An angle-dependent inverse-square term in two dimensions

(a) In polar coordinates in two dimensions, let K = −∇² + 16r² + V(θ)/r² with V = 1 − (1/20) cos θ − (1/5) cos 2θ (ħ²/2m = 1). Decide whether K is bounded below among states odd in θ, and if so enclose its lowest energy E₀ there.
(b) As in (a), with V = 1 − (1/10) cos θ − (1/5) cos 2θ.
(c) As in (a), with V = 1 − 2 cos θ − (1/5) cos 2θ.

Bounds are rounded outwards (lower ones down, upper ones up). Gaps and percentages come from the rounded numbers as printed.

(a) Let Λ be the lowest level among states odd in θ of the angular operator H = −d²/dθ² + V. The radial problem has Λ/r², so by Hardy's inequality K is bounded below in this sector if Λ > 0, and not if Λ < 0. Writing ψ = f(θ) sin θ turns H into −Δ + V on f, where Δf = f″ + 2f′ cot θ, with weight sin²θ, and V gains the constant 1. With c = cos θ ∈ [−1, 1] and the constant 1 included, V = −2c²/5 − c/20 + 11/5.

For real W(θ), integrating ‖f′ + Wf‖² by parts gives H = A†A + U, with A = d/dθ + W and U = V + div W − W², where div W = W′ + 2W cot θ. As A†A ≥ 0, Λ ≥ inf U, and a number lies under U if the difference can be written with no negative term. With W = ac sin θ, U = a²c⁴ + (−a² + 4a − 2/5)c² − c/20 + 11/5 − a, and inf U is largest near a = 0.114. For W = (c/8) sin θ,
  div W = c²/2 − 1/8 and W² = c²/64 − c⁴/64
  U = c⁴/64 + 27c²/320 − c/20 + 83/40
  U − 31/15 = c⁴/64 + 27c²/320 − c/20 + 1/120 = (3/40)(c − 1/3)² + c⁴/64 + 3c²/320 ≥ 0
so Λ ≥ 31/15 > 2.066.

Take f = 1 + c/20, so that f′ = −(1/20) sin θ. Averaging over the normalized measure, ⟨cⁿ⁺²⟩/⟨cⁿ⟩ = (n + 1)/(n + 4) and odd moments vanish, so ⟨c²⟩ = 1/4 and ⟨c⁴⟩ = 1/8. Then
  norm = ⟨c²/400 + c/10 + 1⟩ = 1/1600 + 1 = 1601/1600
  kinetic = ⟨−c²/400 + 1/400⟩ = −1/1600 + 1/400 = 3/1600
  potential = ⟨−c⁴/1000 − 321c³/8000 − 799c²/2000 + 17c/100 + 11/5⟩ = −1/8000 − 799/8000 + 11/5 = 21/10
and Λ ≤ (3/1600 + 21/10)/(1601/1600) = 3363/1601 < 2.101.

So K is bounded below in this sector. Its Friedrichs extension has E₀ = 8(1 + √Λ), which increases with Λ: E₀ ≥ 8(1 + √(31/15)) = 8 + 8√465/15 > 19.500 and E₀ ≤ 8(1 + √(3363/1601)) < 19.595.

So 19.500 ≤ E₀ ≤ 19.595, a gap of 0.48% of E₀ itself. Numerically (uncertified) E₀ ≈ 19.5890. On the same scale the lower bound misses it by 0.45%, and the upper by 0.031%.

(b) With c = cos θ ∈ [−1, 1] and the constant 1 included, V = −2c²/5 − c/10 + 11/5.

With W = ac sin θ, U = a²c⁴ + (−a² + 4a − 2/5)c² − c/10 + 11/5 − a, and inf U is largest near a = 0.126. For W = (c/8) sin θ,
  div W = c²/2 − 1/8 and W² = c²/64 − c⁴/64
  U = c⁴/64 + 27c²/320 − c/10 + 83/40
  U − 409/200 = c⁴/64 + 27c²/320 − c/10 + 3/100 = (1/12)(c − 3/5)² + c⁴/64 + c²/960 ≥ 0
so Λ ≥ 409/200 = 2.045.

Take f = 1 + c/15, so that f′ = −(1/15) sin θ. Averaging over the normalized measure, ⟨cⁿ⁺²⟩/⟨cⁿ⟩ = (n + 1)/(n + 4) and odd moments vanish, so ⟨c²⟩ = 1/4 and ⟨c⁴⟩ = 1/8. Then
  norm = ⟨c²/225 + 2c/15 + 1⟩ = 1/900 + 1 = 901/900
  kinetic = ⟨−c²/225 + 1/225⟩ = −1/900 + 1/225 = 1/300
  potential = ⟨−2c⁴/1125 − 121c³/2250 − 454c²/1125 + 29c/150 + 11/5⟩ = −1/4500 − 227/2250 + 11/5 = 1889/900
and Λ ≤ (1/300 + 1889/900)/(901/900) = 1892/901 < 2.100.

So K is bounded below in this sector. Its Friedrichs extension has E₀ = 8(1 + √Λ), which increases with Λ: E₀ ≥ 8(1 + √(409/200)) = 8 + 2√818/5 > 19.440 and E₀ ≤ 8(1 + √(1892/901)) < 19.593.

So 19.440 ≤ E₀ ≤ 19.593, a gap of 0.78% of E₀ itself. Numerically (uncertified) E₀ ≈ 19.5872. On the same scale the lower bound misses it by 0.75%, and the upper by 0.030%.

(c) With c = cos θ ∈ [−1, 1] and the constant 1 included, V = −2c²/5 − 2c + 11/5.

With W = a sin θ, U = (a² − 2/5)c² + (3a − 2)c + 11/5 − a², and inf U is largest near a = 0.658. For W = (33/50) sin θ,
  div W = 99c/50 and W² = 1089/2500 − 1089c²/2500
  U = 89c²/2500 − c/50 + 4411/2500
  U − 3302/1875 = 89c²/2500 − c/50 + 1/300 = (3/100)(c − 1/3)² + 7c²/1250 ≥ 0
so Λ ≥ 3302/1875 > 1.7610.

Take f = 1 + 7c/10 + c²/5, so that f′ = (−2c/5 − 7/10) sin θ. Averaging over the normalized measure, ⟨cⁿ⁺²⟩/⟨cⁿ⟩ = (n + 1)/(n + 4) and odd moments vanish, so ⟨c²⟩ = 1/4, ⟨c⁴⟩ = 1/8 and ⟨c⁶⟩ = 5/64. Then
  norm = ⟨c⁴/25 + 7c³/25 + 89c²/100 + 7c/5 + 1⟩ = 1/200 + 89/400 + 1 = 491/400
  kinetic = ⟨−4c⁴/25 − 14c³/25 − 33c²/100 + 14c/25 + 49/100⟩ = −1/50 − 33/400 + 49/100 = 31/80
  potential = ⟨−2c⁶/125 − 24c⁵/125 − 207c⁴/250 − 431c³/250 − 621c²/500 + 27c/25 + 11/5⟩ = −1/800 − 207/2000 − 621/2000 + 11/5 = 7139/4000
and Λ ≤ (31/80 + 7139/4000)/(491/400) = 8689/4910 < 1.7697.

So K is bounded below in this sector. Its Friedrichs extension has E₀ = 8(1 + √Λ), which increases with Λ: E₀ ≥ 8(1 + √(3302/1875)) = 8 + 8√9906/75 > 18.6164 and E₀ ≤ 8(1 + √(8689/4910)) < 18.6423.

So 18.6164 ≤ E₀ ≤ 18.6423, a gap of 0.14% of E₀ itself. Numerically (uncertified) E₀ ≈ 18.63990. On the same scale the lower bound misses it by 0.13%, and the upper by 0.013%.